Ground state of a quantum graph with three independent loops and four Dirichlet ends

The wires are BC, BE, EF, EH, FG, FI, HO, IO of length 1; AB, AD, BD, CH, CI, AO, DO of length 2. On each, the Hamiltonian is −d²/dx². At an end marked O, ψ = 0. At the vertices A to I, ψ is continuous and its outgoing slopes add up to zero. Bound the lowest level λ₁.

Bounds are rounded outwards (lower ones down, upper ones up), and the tabulated energies are rounded up. Gaps come from the printed bounds.

The total length is 22, and cutting FG would isolate a part from O, so rearrangement onto an interval with one free end gives λ₁ ≥ π²/1936 ≥ 0.00509.

The torsion function w solves −w″ = 1. Its vertex values, named after the vertices, obey Σ(own − neighbour's)/ℓ = Σℓ/2, summed over a vertex's wires, of lengths ℓ:

3A − B − D = 6
−A + 6B − 2C − D − 2E = 6
−2B + 4C − H − I = 5
−A − B + 3D = 6
−2B + 6E − 2F − 2H = 3
−2E + 6F − 2G − 2I = 3
−2F + 2G = 1
−C − 2E + 5H = 4
−C − 2F + 5I = 4

So (A, B, C, D, E, F, G, H, I) = (2476, 2984, 2841, 2476, 2651, 2586, 2750, 1891, 1865)/328.

wire | ℓ | w, with x from the first end | maximum | ∫w | ∫w²
AB | 2 | 619/82 + 291x/164 − x²/2 | 9.123 at x = 291/164 | 17.31 | 150.3
AD | 2 | 619/82 + x − x²/2 | 330/41 at x = 1 | 15.76 | 124.3
BC | 1 | 373/41 + 21x/328 − x²/2 | 9.100 at x = 21/328 | 8.96 | 80.4
BD | 2 | 373/41 + 37x/164 − x²/2 | 9.123 at x = 37/164 | 17.31 | 150.3
BE | 1 | 373/41 − 169x/328 − x²/2 | 373/41 at B | 8.67 | 75.3
CH | 2 | 2841/328 − 147x/328 − x²/2 | 8.662 at C | 15.09 | 115.3
CI | 2 | 2841/328 − 20x/41 − x²/2 | 8.662 at C | 15.01 | 114.2
EF | 1 | 2651/328 + 99x/328 − x²/2 | 8.128 at x = 99/328 | 8.07 | 65.1
EH | 1 | 2651/328 − 149x/82 − x²/2 | 8.082 at E | 7.01 | 49.5
FG | 1 | 1293/164 + x − x²/2 | 8.384 at G | 8.22 | 67.5
FI | 1 | 1293/164 − 557x/328 − x²/2 | 7.884 at F | 6.87 | 47.6
AO | 2 | 619/82 − 455x/164 − x²/2 | 7.549 at A | 8.22 | 43.3
DO | 2 | 619/82 − 455x/164 − x²/2 | 7.549 at D | 8.22 | 43.3
HO | 1 | 1891/328 − 1727x/328 − x²/2 | 5.765 at H | 2.97 | 11.6
IO | 1 | 1865/328 − 1701x/328 − x²/2 | 5.686 at I | 2.93 | 11.3

For a positive function, the least value of −w″/w is a lower bound (Barta), so λ₁ ≥ 1/max w ≥ 0.1096. As a trial state, w gives λ₁ ≤ ∫w/∫w² ≈ 150.6/1149, at most 0.1311.

A bound on λ₂ comes from the trace of the Green function. Between vertices it is the inverse R of the conductance matrix, and 328R has the lower triangle

A: 314
B: 136 272
C: 92 184 315
D: 150 136 92 314
E: 84 168 145 84 275
F: 64 128 130 64 190 340
G: 64 128 130 64 190 340 668
H: 52 104 121 52 139 102 102 211
I: 44 88 115 44 105 162 162 65 219

Setting ψ = 0 at all vertices lowers no level, and reduces Σ1/λₙ by T = Σℓ(Rᵤᵤ + Rᵤᵥ + Rᵥᵥ)/3 = (1444 + 1556 + 771 + 1444 + 715 + 1294 + 1298 + 805 + 625 + 1348 + 721 + 628 + 628 + 211 + 219)/984 = 4569/328. It leaves the lowest levels π²/4 and π²/4. So 1/λ₁ ≤ T + 4/π², or λ₁ ≥ 0.06975, and 1/λ₂ ≤ T + 8/π² − 1/0.1311, or λ₂ ≥ 0.14. That barely clears 0.1311.

Grounding one more vertex (ψ = 0 there) gives a lowest level of at most λ₂. The new torsion function peaks at 6.846 for A, 4.103 for B, 5.519 for C, 6.846 for D, 5.580 for E, 6.598 for F, 7.688 for G, 6.694 for H and 7.130 for I. With B grounded it has A = 3, C = 341/136, D = 3, E = 335/136, F = 245/68, G = 279/68, H = 311/136, I = 373/136 and peaks at G, so Barta gives λ₂ ≥ 0.243.

With more digits, the energy of w is 150.62/1149.3 ≈ 0.13105, and its variance is 22/1149.3 − 0.13105² ≈ 0.00197. Temple's bound is 0.13105 − 0.00197/(0.243 − 0.13105), so λ₁ ≥ 0.1134, above Barta's 0.1096. Each further step solves −v″ = w and replaces w by v. The table gives its energy and variance, and Temple's bound both with λ₂ ≥ 0.243 and with λ₂ ≥ 0.362, which an exact count of levels proves.

step | upper | variance | lower, with 0.243 | with 0.362 | smaller gap/upper | time so far
1 | 0.1311 | 0.00197 | 0.1134 | 0.1225 | 6.6% | <1 ms
2 | 0.1304412 | 5.36×10⁻⁶ | 0.130393 | 0.130418 | 0.018% | 2 ms
3 | 0.130436702 | 6.6×10⁻⁸ | 0.13043611 | 0.13043641 | 0.00022% | 4 ms